From DQG towards DQG+T1+T2, one inequality at a time: HBeSeH with Be–H1 at 1.6 Å, (6e, 6o)

The model geometry is planar Cs, with these bond lengths in Å: Be–Se 2.04; Be–H1 1.33; Se–H2 1.47. Angles: Se–Be–H1 180°, H2–Se–Be 90°. From there Be–H1 is set to 1.6 Å, the pieces moving rigidly. H is the Coulomb Hamiltonian of 6 electrons in the 6 natural orbitals of a ¹A′ CASSCF/def2-SVP solution, with 17 inner orbitals (13 a′, 4 a″) kept full. This finite model is defined by its integrals in double precision, and its lower bounds say nothing about the continuum.

Orbitals (Cs labels; main atomic weights; outer means beyond the valence shells):
1 (a″): Se 4pπ
2 (a′): σ(Be–Se); Se 4p 76%, Be 2s 12%
3 (a′): σ(Be–H1); H1 1s 67%, Be 2s 20%
4 (a′): σ*(Be–H1); Be 2s 45%, H1 1s 32%
5 (a′): partly outer
6 (a″): partly outer Se d

The determinant Φ with occupations |222000⟩ lies at −2415.3425 hartree. E is H's lowest singlet eigenvalue, in millihartree (mEh) from there, and −E will be called the correlation energy. Starting from the DQG lower bound, how much does each short violated inequality of type T1 or T2 buy?

Energy bounds are rounded outwards (lower ones down, upper ones up). The gaps and percentages that follow come from the printed numbers.

⟨H⟩ is linear in the one- and two-electron density matrices (the moments), so its minimum under conditions that every state obeys is a lower bound, here certified in interval arithmetic. The minimizing moments are called the optimum. With annihilators a, occupations n = a†a and their total N, ⟨B†B⟩ ≥ 0 for any linear combination B of monomials aa (D), a†a† (Q) or a†a (G). For aaa (T1) or a†aa (T2), the three-electron terms cancel in ⟨B†B + BB†⟩ ≥ 0. The moments are spin-invariant, and obey the sum rules ⟨X(N − 6)⟩ = ⟨XS_z⟩ = 0 for X = 1 or a†a.

Full CI (95 ¹A′ functions) gives a state Ψ with the leading weights |222000⟩ 0.963, |220200⟩ 0.015, |112011⟩ 0.0064, |202020⟩ 0.0034, |022002⟩ 0.0028, |202002⟩ 0.0023 and occupations 1.984, 1.977, 1.965, 0.036, 0.019, 0.019. Ψ proves E ≤ −43.4161 and is numerically exact, so a lower bound's gap to that is its own slack. DQG gives E ≥ −45.095, a gap of 3.9% of the correlation energy, and DQG+T1+T2 gives E ≥ −43.4379 (0.050%, in 0.5 s). Each step below finds a few monomials that expose a violation in the last optimum, imposes the condition on all their combinations (a small block of its matrix), and minimizes again. Progress is given as a share of the way from DQG to DQG+T1+T2. Moments are uncertified, and those of the DQG optimum include the occupations 1.981, 1.976, 1.964, 0.037, 0.021, 0.020.

Step 1. The optimum violates T1 on orbitals 1 [Se 4pπ], 2 [σ(Be–Se)] and 6 [partly outer Se d]. Take B₁ = a₆↑a₂↓a₂↑ and B₂ = a₆↑a₁↓a₁↑ (braces are anticommutators).
rounded mean of | Ψ | DQG
{B₁†, B₁} = n₂↑n₂↓n₆↑ + (1−n₂↑)(1−n₂↓)(1−n₆↑) = 1 − n₂↑ − n₂↓ − n₆↑ + n₂↑n₂↓ + n₂↑n₆↑ + n₂↓n₆↑ | 0.0078 | 0.0060
{B₂†, B₂} = n₁↑n₁↓n₆↑ + (1−n₁↑)(1−n₁↓)(1−n₆↑) | 0.0034 | 0.0006
{B₁†, B₂} = [n₆↑ + (1−n₆↑)]a†₂↑a†₂↓a₁↓a₁↑ = a†₂↑a†₂↓a₁↓a₁↑ | 0.0048 | 0.0053
In the last column the cross term's size exceeds the Cauchy–Schwarz limit √(0.0060×0.0006) = 0.0019. For B = B₁ − B₂, ⟨B†B + BB†⟩ = 0.0060 + 0.0006 − 2×0.0053 = −0.0040, against 0.0016 in Ψ. Then E ≥ −44.903, up by 0.192, and 12% of the way.

Step 2. The optimum violates T2 on orbitals 1 [Se 4pπ], 2 [σ(Be–Se)], 5 [partly outer] and 6 [partly outer Se d]. Take B₁ = a†₁↓a₂↑a₁↑ and B₂ = a†₅↓a₆↑a₁↑.
rounded mean of | Ψ | after step 1
{B₁†, B₁} = n₁↑(1−n₁↓)n₂↑ + (1−n₁↑)n₁↓(1−n₂↑) = n₁↓ − n₁↑n₁↓ + n₁↑n₂↑ − n₁↓n₂↑ | 0.0047 | 0.0044
{B₂†, B₂} = n₁↑(1−n₅↓)n₆↑ + (1−n₁↑)n₅↓(1−n₆↑) | 0.0033 | 0.0015
{B₁†, B₂} = [n₁↑ + (1−n₁↑)]a†₂↑a†₅↓a₆↑a₁↓ = a†₂↑a†₅↓a₆↑a₁↓ | 0.0036 | 0.0041
In the last column the cross term's size exceeds the Cauchy–Schwarz limit √(0.0044×0.0015) = 0.0026. For B = B₁ − B₂, ⟨B†B + BB†⟩ = 0.0044 + 0.0015 − 2×0.0041 = −0.0023, against 0.0008 in Ψ. Then E ≥ −44.762, up by 0.141, and 20% of the way.

Step 3. The optimum violates T2 on orbitals 1 [Se 4pπ], 3 [σ(Be–H1)], 4 [σ*(Be–H1)] and 6 [partly outer Se d]. Take B₁ = a†₄↓a₆↑a₃↑ and B₂ = a†₆↓a₆↑a₁↑.
rounded mean of | Ψ | after step 2
{B₁†, B₁} = n₃↑(1−n₄↓)n₆↑ + (1−n₃↑)n₄↓(1−n₆↑) = n₄↓ − n₃↑n₄↓ + n₃↑n₆↑ − n₄↓n₆↑ | 0.0250 | 0.0188
{B₂†, B₂} = n₁↑n₆↑(1−n₆↓) + (1−n₁↑)(1−n₆↑)n₆↓ | 0.0003 | −0.0003
{B₁†, B₂} = −[n₆↑ + (1−n₆↑)]a†₃↑a†₆↓a₄↓a₁↑ = −a†₃↑a†₆↓a₄↓a₁↑ | −0.0008 | −0.0040
The last column's −0.0003 for B₂ is already impossible, and the cross term makes it worse. For B = B₁ + 3B₂, ⟨B†B + BB†⟩ = 0.0188 − 9×0.0003 − 6×0.0040 = −0.0079, against 0.0229 in Ψ. Then E ≥ −44.680, up by 0.082, and 25% of the way.

Step 4. The optimum violates T1 on orbitals 1 [Se 4pπ], 2 [σ(Be–Se)], 3 [σ(Be–H1)], 4 [σ*(Be–H1)] and 6 [partly outer Se d]. Take B₁ = a₆↑a₃↓a₂↑ and B₂ = a₄↑a₃↓a₁↑.
rounded mean of | Ψ | after step 3
{B₁†, B₁} = n₂↑n₃↓n₆↑ + (1−n₂↑)(1−n₃↓)(1−n₆↑) = 1 − n₂↑ − n₃↓ − n₆↑ + n₂↑n₃↓ + n₂↑n₆↑ + n₃↓n₆↑ | 0.0049 | 0.0040
{B₂†, B₂} = n₁↑n₃↓n₄↑ + (1−n₁↑)(1−n₃↓)(1−n₄↑) | 0.0013 | 0.0008
{B₁†, B₂} = [n₃↓ + (1−n₃↓)]a†₂↑a†₆↑a₄↑a₁↑ = a†₂↑a†₆↑a₄↑a₁↑ | −0.0021 | −0.0029
In the last column the cross term's size exceeds the Cauchy–Schwarz limit √(0.0040×0.0008) = 0.0018. For B = B₁ + 2B₂, ⟨B†B + BB†⟩ = 0.0040 + 4×0.0008 − 4×0.0029 = −0.0044, against 0.0017 in Ψ. Then E ≥ −44.648, up by 0.032, and 27% of the way.

Step 5. The optimum violates T2 on orbitals 1 [Se 4pπ], 2 [σ(Be–Se)], 4 [σ*(Be–H1)], 5 [partly outer] and 6 [partly outer Se d]. Take B₁ = a†₅↓a₆↑a₁↑, B₂ = a†₆↓a₆↑a₂↑ and B₃ = a†₄↓a₆↑a₁↑.
rounded mean of | Ψ | after step 4
{B₁†, B₁} = n₁↑(1−n₅↓)n₆↑ + (1−n₁↑)n₅↓(1−n₆↑) = n₅↓ − n₁↑n₅↓ + n₁↑n₆↑ − n₅↓n₆↑ | 0.0033 | 0.0032
{B₂†, B₂} = n₂↑n₆↑(1−n₆↓) + (1−n₂↑)(1−n₆↑)n₆↓ | 0.0031 | 0.0027
{B₃†, B₃} = n₁↑(1−n₄↓)n₆↑ + (1−n₁↑)n₄↓(1−n₆↑) | 0.0026 | 0.0006
{B₁†, B₂} = −[n₆↑ + (1−n₆↑)]a†₁↑a†₆↓a₅↓a₂↑ = −a†₁↑a†₆↓a₅↓a₂↑ | 0.0028 | 0.0033
{B₁†, B₃} = −[n₁↑n₆↑ − (1−n₁↑)(1−n₆↑)]a†₄↓a₅↓ = (1 − n₁↑ − n₆↑)a†₄↓a₅↓ | 0.0003 | −0.0004
{B₂†, B₃} = −[n₆↑ + (1−n₆↑)]a†₂↑a†₄↓a₆↓a₁↑ = −a†₂↑a†₄↓a₆↓a₁↑ | 0.0012 | 0.0019
For B = B₁ − B₂ + B₃, the last column gives ⟨B†B + BB†⟩ = 0.0032 + 0.0027 + 0.0006 − 2×0.0033 − 2×0.0004 − 2×0.0019 = −0.0047, against 0.0016 in Ψ. Then E ≥ −44.478, up by 0.170, and 37% of the way.

Step 6. The optimum violates T2 on orbitals 2 [σ(Be–Se)], 4 [σ*(Be–H1)] and 5 [partly outer]. Take B₁ = a†₂↓a₄↑a₂↑ and B₂ = a†₄↓a₅↑a₄↑.
rounded mean of | Ψ | after step 5
{B₁†, B₁} = n₂↑(1−n₂↓)n₄↑ + (1−n₂↑)n₂↓(1−n₄↑) = n₂↓ − n₂↑n₂↓ + n₂↑n₄↑ − n₂↓n₄↑ | 0.0037 | 0.0036
{B₂†, B₂} = n₄↑(1−n₄↓)n₅↑ + (1−n₄↑)n₄↓(1−n₅↑) | 0.0007 | 0.0003
{B₁†, B₂} = −[n₄↑ + (1−n₄↑)]a†₂↑a†₄↓a₅↑a₂↓ = −a†₂↑a†₄↓a₅↑a₂↓ | 0.0015 | 0.0020
In the last column the cross term's size exceeds the Cauchy–Schwarz limit √(0.0036×0.0003) = 0.0010. For B = B₁ − 2B₂, ⟨B†B + BB†⟩ = 0.0036 + 4×0.0003 − 4×0.0020 = −0.0032, against 0.0005 in Ψ. Then E ≥ −44.460, up by 0.018, and 38% of the way.

Step 7. The optimum violates T1 on orbitals 2 [σ(Be–Se)], 3 [σ(Be–H1)], 4 [σ*(Be–H1)], 5 [partly outer] and 6 [partly outer Se d]. Take B₁ = a₆↑a₅↑a₃↓, B₂ = a₆↑a₄↑a₂↓ and B₃ = a₆↑a₄↑a₃↓.
rounded mean of | Ψ | after step 6
{B₁†, B₁} = n₃↓n₅↑n₆↑ + (1−n₃↓)(1−n₅↑)(1−n₆↑) = 1 − n₃↓ − n₅↑ − n₆↑ + n₃↓n₅↑ + n₃↓n₆↑ + n₅↑n₆↑ | 0.01846 | 0.01684
{B₂†, B₂} = n₂↓n₄↑n₆↑ + (1−n₂↓)(1−n₄↑)(1−n₆↑) | 0.00695 | 0.00677
{B₃†, B₃} = n₃↓n₄↑n₆↑ + (1−n₃↓)(1−n₄↑)(1−n₆↑) | 0.00129 | 0.00093
{B₁†, B₂} = [n₆↑ + (1−n₆↑)]a†₃↓a†₅↑a₄↑a₂↓ = a†₃↓a†₅↑a₄↑a₂↓ | −0.00099 | −0.00126
{B₁†, B₃} = [n₃↓n₆↑ − (1−n₃↓)(1−n₆↑)]a†₅↑a₄↑ = −(1 − n₃↓ − n₆↑)a†₅↑a₄↑ | 0.00391 | 0.00330
{B₂†, B₃} = [n₄↑n₆↑ − (1−n₄↑)(1−n₆↑)]a†₂↓a₃↓ = −(1 − n₄↑ − n₆↑)a†₂↓a₃↓ | 0.00119 | 0.00236
For B = B₁ + B₂ − 3B₃, the last column gives ⟨B†B + BB†⟩ = 0.01684 + 0.00677 + 9×0.00093 − 2×0.00126 − 6×0.00330 − 6×0.00236 = −0.00450, against 0.00444 in Ψ. Then E ≥ −44.438, up by 0.022, and 40% of the way.

Step 8. The optimum violates T2 on orbitals 1 [Se 4pπ], 2 [σ(Be–Se)] and 6 [partly outer Se d]. Take B₁ = a†₆↓a₂↑a₁↑, B₂ = a†₁↓a₆↑a₂↑ and B₃ = a†₂↓a₆↑a₁↑.
rounded mean of | Ψ | after step 7
{B₁†, B₁} = n₁↑n₂↑(1−n₆↓) + (1−n₁↑)(1−n₂↑)n₆↓ = n₆↓ + n₁↑n₂↑ − n₁↑n₆↓ − n₂↑n₆↓ | 0.9805 | 0.9807
{B₂†, B₂} = (1−n₁↓)n₂↑n₆↑ + n₁↓(1−n₂↑)(1−n₆↑) | 0.0081 | 0.0075
{B₃†, B₃} = n₁↑(1−n₂↓)n₆↑ + (1−n₁↑)n₂↓(1−n₆↑) | 0.0034 | 0.0031
{B₁†, B₂} = [n₂↑ + (1−n₂↑)]a†₁↑a†₁↓a₆↓a₆↑ = a†₁↑a†₁↓a₆↓a₆↑ | −0.0535 | −0.0528
{B₁†, B₃} = −[n₁↑ + (1−n₁↑)]a†₂↑a†₂↓a₆↓a₆↑ = −a†₂↑a†₂↓a₆↓a₆↑ | 0.0485 | 0.0531
{B₂†, B₃} = −[n₆↑ + (1−n₆↑)]a†₂↑a†₂↓a₁↓a₁↑ = −a†₂↑a†₂↓a₁↓a₁↑ | −0.0048 | −0.0050
For B = B₁ − 8B₂ − 21B₃, the last column gives ⟨B†B + BB†⟩ = 0.9807 + 64×0.0075 + 441×0.0031 + 16×0.0528 − 42×0.0531 − 336×0.0050 = −0.2376, against 0.2045 in Ψ. Then E ≥ −44.401, up by 0.037, and 42% of the way.

Some later steps, taken in the same way:
step | type | the block's lowest eigenvalue | E ≥ | of the way | gap over −E
10 | T2 | −0.00037 | −44.369 | 44% | 2.2%
15 | T1 | −0.00021 | −44.313 | 47% | 2.1%
20 | T2 | −0.00015 | −44.267 | 50% | 2.0%
30 | T1 | −0.000094 | −44.188 | 55% | 1.8%
40 | T2 | −0.000093 | −44.140 | 58% | 1.7%

At step 10, withdrawing the block of step 1, 2, 3, 4, 5, 6, 7 or 8 would cost under 0.001, 0.049, under 0.001, 0.027, 0.127, 0.022, 0.021 or 0.048 mEh. After step 40, the whole matrices still have an eigenvalue of −0.00091 in T1 and −0.0015 in T2.